Bounds on the magnetization curve of the spin-1 Heisenberg antiferromagnet on the bilayer anisotropic triangular lattice, J = (1/2, 2/3, 1)

Spins 1 sit on the infinite bilayer anisotropic triangular lattice. Its 2D cell has two sites (A1, A2), and A1(0,1) is A1 shifted by (0,1) cells. Each cell's seven bonds form three symmetry classes:
class 1, J₁ = 1/2: A1–A1(0,1), A1–A1(1,−1), A2–A2(0,1), A2–A2(1,−1) (in a layer, making separate nets)
class 2, J₂ = 2/3: A1–A1(1,0), A2–A2(1,0) (in a layer, making chains)
class 3, J₃ = 1: A1–A2 (rungs, making dimers)
H = Σ J Sᵢ·Sⱼ − h Σ Sᶻᵢ counts each bond once, with ħ = 1. Bound the ground-state energy per site e at every h ≥ 0, and the field h* at which all spins become polarized.

Decimal bounds and ranges are rounded outwards (lower ends down, upper ends up), the cone's coefficient of sin²θ up and its highest h down. Gaps and the trial energy's size come from the rounded bounds.

Let c₁, c₂, c₃ be the mean of ⟨S·S⟩ over each class, and m that of ⟨Sᶻ⟩. Then e = c₁ + (2/3)c₂ + (1/2)c₃ − hm. A piece with total spin T has Tᶻ ≤ T, so any rising line under its levels, plotted against T, is an operator inequality in Tᶻ. Averaged over the piece's symmetry copies, it holds for these means in any state. S₁, S₂, … are a piece's spins as listed, and a sum of spins shares its letter with its quantum number.

The bond A1–A1(0,1) has levels −2, −1, 1 at T = 0, 1, 2, so c₁ ≥ max[−2, 2m − 2, 4m − 3].
The bond A1–A1(1,0) likewise gives c₂ ≥ max[−2, 2m − 2, 4m − 3].
The bond A1–A2 likewise gives c₃ ≥ max[−2, 2m − 2, 4m − 3].
(a) On the triangle {A1, A1(1,0), A1(0,1)}, T = S₁+S₂+S₃ gives S₁·S₂ + S₁·S₃ + S₂·S₃ = (1/2)T(T+1) − 3. Its lowest level for each T is −3, −2, 0, 3 at T = 0, 1, 2, 3, and Tᶻ averages to 3m. So
  2c₁ + c₂ ≥ max[−3, 3m − 3, 6m − 4, 9m − 6].
(b) On the 5-site piece {A1, A2, A1(0,1), A1(1,0), A1(−1,1)}, K = S₄+S₅, L = S₃+K, M = S₂+L and T = S₁+M give 2S₁·M + S₃·K = T(T+1) − M(M+1) + (1/2)L(L+1) − (1/2)K(K+1) − 3. Its lowest level for each T is −7, −9, −9, −8, 0, 10 at T = 0, 1, 2, 3, 4, 5, and Tᶻ averages to 5m. So
  5c₁ + 3c₂ + 2c₃ ≥ max[−9, 5m − 11, 40m − 32, 50m − 40].

Minimizing e under these, with c₁ ≤ 1, c₂ ≤ 1, c₃ ≤ 1 and |m| ≤ 1, gives a broken line:
h | optimal c₁, c₂, c₃ | optimal m | e ≥
0 to 1/3 | 1/5, −2, −2 | 0 | −32/15
1/3 to 17/6 | −9/25, −36/25, −36/25 | 7/25 | −51/25 − (7/25)h
17/6 to 13/3 | −1/3, −4/3, −4/3 | 1/3 | −17/9 − (1/3)h
13/3 to 17/3 | 0, −1, −1 | 1/2 | −7/6 − (1/2)h
17/3 to 43/6 | 1/6, −1/3, −1/3 | 2/3 | −2/9 − (2/3)h
above 43/6 | 1, 1, 1 | 1 | 13/6 − h
As e is concave in h, and its slope is at least −1, only the corners need proof, each by a positive combination of the inequalities. For example:
  h = 0: e = (1/15)c₂ + (1/10)c₃ + (1/5)(5c₁ + 3c₂ + 2c₃) ≥ −2/15 − 1/5 − 9/5 = −32/15
  h = 13/3: e = (1/6)(c₂ − 2m) + (1/2)(c₃ − 2m) + (1/2)(2c₁ + c₂ − 6m) ≥ −1/3 − 1 − 2 = −10/3
  h = 43/6: e = (1/6)(c₂ − 4m) + (1/2)(c₃ − 4m) + (1/2)(2c₁ + c₂ − 9m) ≥ −1/2 − 3/2 − 3 = −5

Trial states give upper bounds. In the cone state the spins have azimuth 0° at A1, 180° at A2, advancing by 135° and 240° per cell along the axes, and one polar angle θ. So e ≤ −1.3508 sin²θ + (13/6) cos²θ − h cos θ, which is least at cos θ ≈ 0.1421 h, up to 1.
State 1 has all spins up: c₁ = 1, c₂ = 1, c₃ = 1 and m = 1, so e ≤ 13/6 − h.

The pieces are added one at a time below. Gaps are relative to 1.350, the size of the trial energy at h = 0. The last column is what the inequalities allow once e is at most the trial energy, before that is rounded.
h | e ≥ from bonds | with (a) | with (b) | e ≤ | gap | m over its saturated value
0 | −4.334 | −2.834 | −2.134 | −1.350 (cone) | 58% | ≤ 0.46
2 | −4.334 | −2.834 | −2.600 | −1.635 (cone) | 71% | ≤ 0.65
4 | −4.334 | −3.223 | −3.223 | −2.487 (cone) | 55% | 0.09 to 0.80
6 | −5.167 | −4.223 | −4.223 | −3.909 (cone) | 23% | 0.34 to 0.94

Above h = 43/6 the lower bound equals the polarized state's energy, so h* ≤ 43/6. The cone is lower than that state up to h = 7.034. So 7.034 ≤ h* ≤ 7.167.